Rotating before bounding: a cluster–Ising model on an open chain of five sites

Each site has a spin ½ with Pauli matrices X, Y, Z, and a string is a product of these. Enclose the lowest eigenvalue E₀ of
  (a) H = −2X₁Z₂ − 2Z₁X₂Z₃ − 2Z₂X₃Z₄ − 2Z₃X₄Z₅ − 2Z₄X₅ − 3Z₁Z₂ − 3Z₂Z₃ − 3Z₃Z₄ − 3Z₄Z₅
  (b) H = −X₁Z₂ − Z₁X₂Z₃ − Z₂X₃Z₄ − Z₃X₄Z₅ − Z₄X₅ − X₁X₂ − X₂X₃ − X₃X₄ − X₄X₅

Bounds, including intermediate ones, are rounded outwards (lower ones down, upper ones up). Percentages come from the rounded numbers as printed.

(a) A sum Σ aP of mutually anticommuting strings squares to Σ a², so it is at least −√(Σ a²). Splitting the terms into such groups,
  −3Z₁Z₂ − 2Z₁X₂Z₃ ≥ −√(9 + 4) = −√13
  −3Z₂Z₃ − 2Z₂X₃Z₄ ≥ −√(9 + 4) = −√13
  −3Z₃Z₄ − 2Z₃X₄Z₅ ≥ −√(9 + 4) = −√13
  −2Z₄X₅ − 3Z₄Z₅ ≥ −√(4 + 9) = −√13
  −2X₁Z₂ ≥ −2
and E₀ ≥ −2 − 4√13 ≥ −16.4223.

A unitary U = exp(iθG/2) keeps the spectrum but changes this bound, so G and θ can be chosen to improve it. A string P that anticommutes with G becomes U†PU = cP + i·sPG, where c = cos θ and s = sin θ. G = Z₁Y₂ with c = 0.6, s = 0.8 sends
  −2Z₁X₂Z₃ → −1.2Z₁X₂Z₃ + 1.6Z₂Z₃, −2Z₂X₃Z₄ → −1.2Z₂X₃Z₄ − 1.6Z₁X₂X₃Z₄, −3Z₁Z₂ → −1.8Z₁Z₂ − 2.4X₂, −3Z₂Z₃ → −1.8Z₂Z₃ − 2.4Z₁X₂Z₃
and gives H′ = −2X₁Z₂ − 3.6Z₁X₂Z₃ − 0.2Z₂Z₃ − 1.2Z₂X₃Z₄ − 1.6Z₁X₂X₃Z₄ − 2Z₃X₄Z₅ − 2Z₄X₅ − 1.8Z₁Z₂ − 2.4X₂ − 3Z₃Z₄ − 3Z₄Z₅.
G = Z₂Y₃ with c = 0.96, s = −0.28 sends
  −0.2Z₂Z₃ → −0.192Z₂Z₃ + 0.056X₃, −1.2Z₂X₃Z₄ → −1.152Z₂X₃Z₄ − 0.336Z₃Z₄, −2Z₃X₄Z₅ → −1.92Z₃X₄Z₅ + 0.56Z₂X₃X₄Z₅, −2.4X₂ → −2.304X₂ + 0.672Y₂Y₃, −3Z₃Z₄ → −2.88Z₃Z₄ + 0.84Z₂X₃Z₄
and gives H″ = −2X₁Z₂ − 3.6Z₁X₂Z₃ − 0.192Z₂Z₃ + 0.056X₃ − 0.312Z₂X₃Z₄ − 3.216Z₃Z₄ − 1.6Z₁X₂X₃Z₄ − 1.92Z₃X₄Z₅ + 0.56Z₂X₃X₄Z₅ − 2Z₄X₅ − 1.8Z₁Z₂ − 2.304X₂ + 0.672Y₂Y₃ − 3Z₄Z₅.

Grouping again,
  −2.304X₂ − 2X₁Z₂ ≥ −3.051
  −1.8Z₁Z₂ − 3.6Z₁X₂Z₃ − 1.6Z₁X₂X₃Z₄ ≥ −4.332
  0.056X₃ + 0.672Y₂Y₃ − 3.216Z₃Z₄ − 1.92Z₃X₄Z₅ ≥ −3.806
  −0.192Z₂Z₃ − 0.312Z₂X₃Z₄ + 0.56Z₂X₃X₄Z₅ ≥ −0.67
  −2Z₄X₅ − 3Z₄Z₅ ≥ −3.606
so E₀ ≥ −15.465.

For an upper bound, use the original H and start from the state with X₁Z₂ = Z₁X₂Z₃ = Z₂X₃Z₄ = Z₄X₅ = Z₃X₄Z₅ = 1. Apply U in turn for
  G = Y₅, c₁ = 4/5, s₁ = 3/5
  G = Z₂Y₃, c₂ = 4/5, s₂ = 3/5
  G = Z₁Y₂, c₃ = 4/5, s₃ = 3/5
  G = Y₁, c₄ = 4/5, s₄ = 3/5
Only products of the fixed strings have nonzero means in the starting state, so ⟨X₁Z₂⟩ = c₄ = 4/5, ⟨Z₁X₂Z₃⟩ = c₃c₄ = 16/25, ⟨Z₂X₃Z₄⟩ = c₂c₃ = 16/25, ⟨Z₃X₄Z₅⟩ = c₁c₂ = 16/25, ⟨Z₄X₅⟩ = c₁ = 4/5, ⟨Z₁Z₂⟩ = s₄ = 3/5, ⟨Z₂Z₃⟩ = s₃ = 3/5, ⟨Z₃Z₄⟩ = s₂ = 3/5, ⟨Z₄Z₅⟩ = s₁ = 3/5. This gives ⟨H⟩ = −2·(4/5) − 2·(16/25) − 2·(16/25) − 2·(16/25) − 2·(4/5) − 3·(3/5) − 3·(3/5) − 3·(3/5) − 3·(3/5) = −14.24.

Hence −15.465 ≤ E₀ ≤ −14.24, a gap of 8.6% of the trial energy's depth below the spectrum's mean (at 0). Numerically (uncertified) E₀ ≈ −14.6232, so the lower bound has 69% of the slack.

(b) Grouping the terms,
  −X₁X₂ − X₁Z₂ ≥ −√(1 + 1) = −√2
  −X₂X₃ − Z₁X₂Z₃ ≥ −√(1 + 1) = −√2
  −X₃X₄ − Z₂X₃Z₄ ≥ −√(1 + 1) = −√2
  −X₄X₅ − Z₄X₅ ≥ −√(1 + 1) = −√2
  −Z₃X₄Z₅ ≥ −1
and E₀ ≥ −1 − 4√2 ≥ −6.6569.

G = Z₁Y₃ with c = 0.6, s = −0.8 sends
  −X₁Z₂ → −0.6X₁Z₂ + 0.8Y₁Z₂Y₃, −Z₁X₂Z₃ → −0.6Z₁X₂Z₃ + 0.8X₂X₃, −Z₂X₃Z₄ → −0.6Z₂X₃Z₄ − 0.8Z₁Z₂Z₃Z₄, −Z₃X₄Z₅ → −0.6Z₃X₄Z₅ + 0.8Z₁X₃X₄Z₅, −X₁X₂ → −0.6X₁X₂ + 0.8Y₁X₂Y₃, −X₂X₃ → −0.6X₂X₃ − 0.8Z₁X₂Z₃, −X₃X₄ → −0.6X₃X₄ − 0.8Z₁Z₃X₄
and gives H′ = −0.6X₁Z₂ + 0.8Y₁Z₂Y₃ − 1.4Z₁X₂Z₃ + 0.2X₂X₃ − 0.6Z₂X₃Z₄ − 0.8Z₁Z₂Z₃Z₄ − 0.6Z₃X₄Z₅ + 0.8Z₁X₃X₄Z₅ − Z₄X₅ − 0.6X₁X₂ + 0.8Y₁X₂Y₃ − 0.6X₃X₄ − 0.8Z₁Z₃X₄ − X₄X₅.

Grouping again,
  −0.6X₁X₂ − 0.6X₁Z₂ − 0.8Z₁Z₃X₄ + 0.8Z₁X₃X₄Z₅ ≥ −1.415
  0.2X₂X₃ − 0.6Z₂X₃Z₄ ≥ −0.633
  −1.4Z₁X₂Z₃ + 0.8Y₁Z₂Y₃ − 0.6X₃X₄ ≥ −1.721
  0.8Y₁X₂Y₃ − 0.8Z₁Z₂Z₃Z₄ − 0.6Z₃X₄Z₅ ≥ −1.281
  −X₄X₅ − Z₄X₅ ≥ −1.415
so E₀ ≥ −6.465.

For an upper bound, use the original H and start from the state with X₁Z₂ = Z₁X₂Z₃ = Z₂X₃Z₄ = Z₄X₅ = Z₃X₄Z₅ = 1. Apply U in turn for
  G = Y₂, c₁ = 24/25, s₁ = −7/25
  G = Y₄, c₂ = 24/25, s₂ = −7/25
  G = Y₃Z₅, c₃ = 40/41, s₃ = −9/41
  G = X₁Y₂X₃, c₄ = 40/41, s₄ = −9/41
Then ⟨X₁Z₂⟩ = c₁c₄ = 192/205, ⟨Z₁X₂Z₃⟩ = c₁c₃c₄ = 1536/1681, ⟨Z₂X₃Z₄⟩ = c₁c₂c₃c₄ = 36864/42025, ⟨Z₃X₄Z₅⟩ = c₂c₃c₄ = 1536/1681, ⟨Z₄X₅⟩ = c₂c₃ = 192/205, ⟨X₁X₂⟩ = −s₁c₄ = 56/205, ⟨X₂X₃⟩ = −c₁s₄ = 216/1025, ⟨X₃X₄⟩ = −c₂s₃ = 216/1025, ⟨X₄X₅⟩ = −s₂c₃ = 56/205. This gives ⟨H⟩ = −192/205 − 1536/1681 − 36864/42025 − 1536/1681 − 192/205 − 56/205 − 216/1025 − 216/1025 − 56/205 ≤ −5.5456.

Hence −6.465 ≤ E₀ ≤ −5.5456, a gap of 17% of the trial energy's depth below the spectrum's mean (at 0). Numerically E₀ ≈ −5.7036, so the lower bound has 83% of the slack.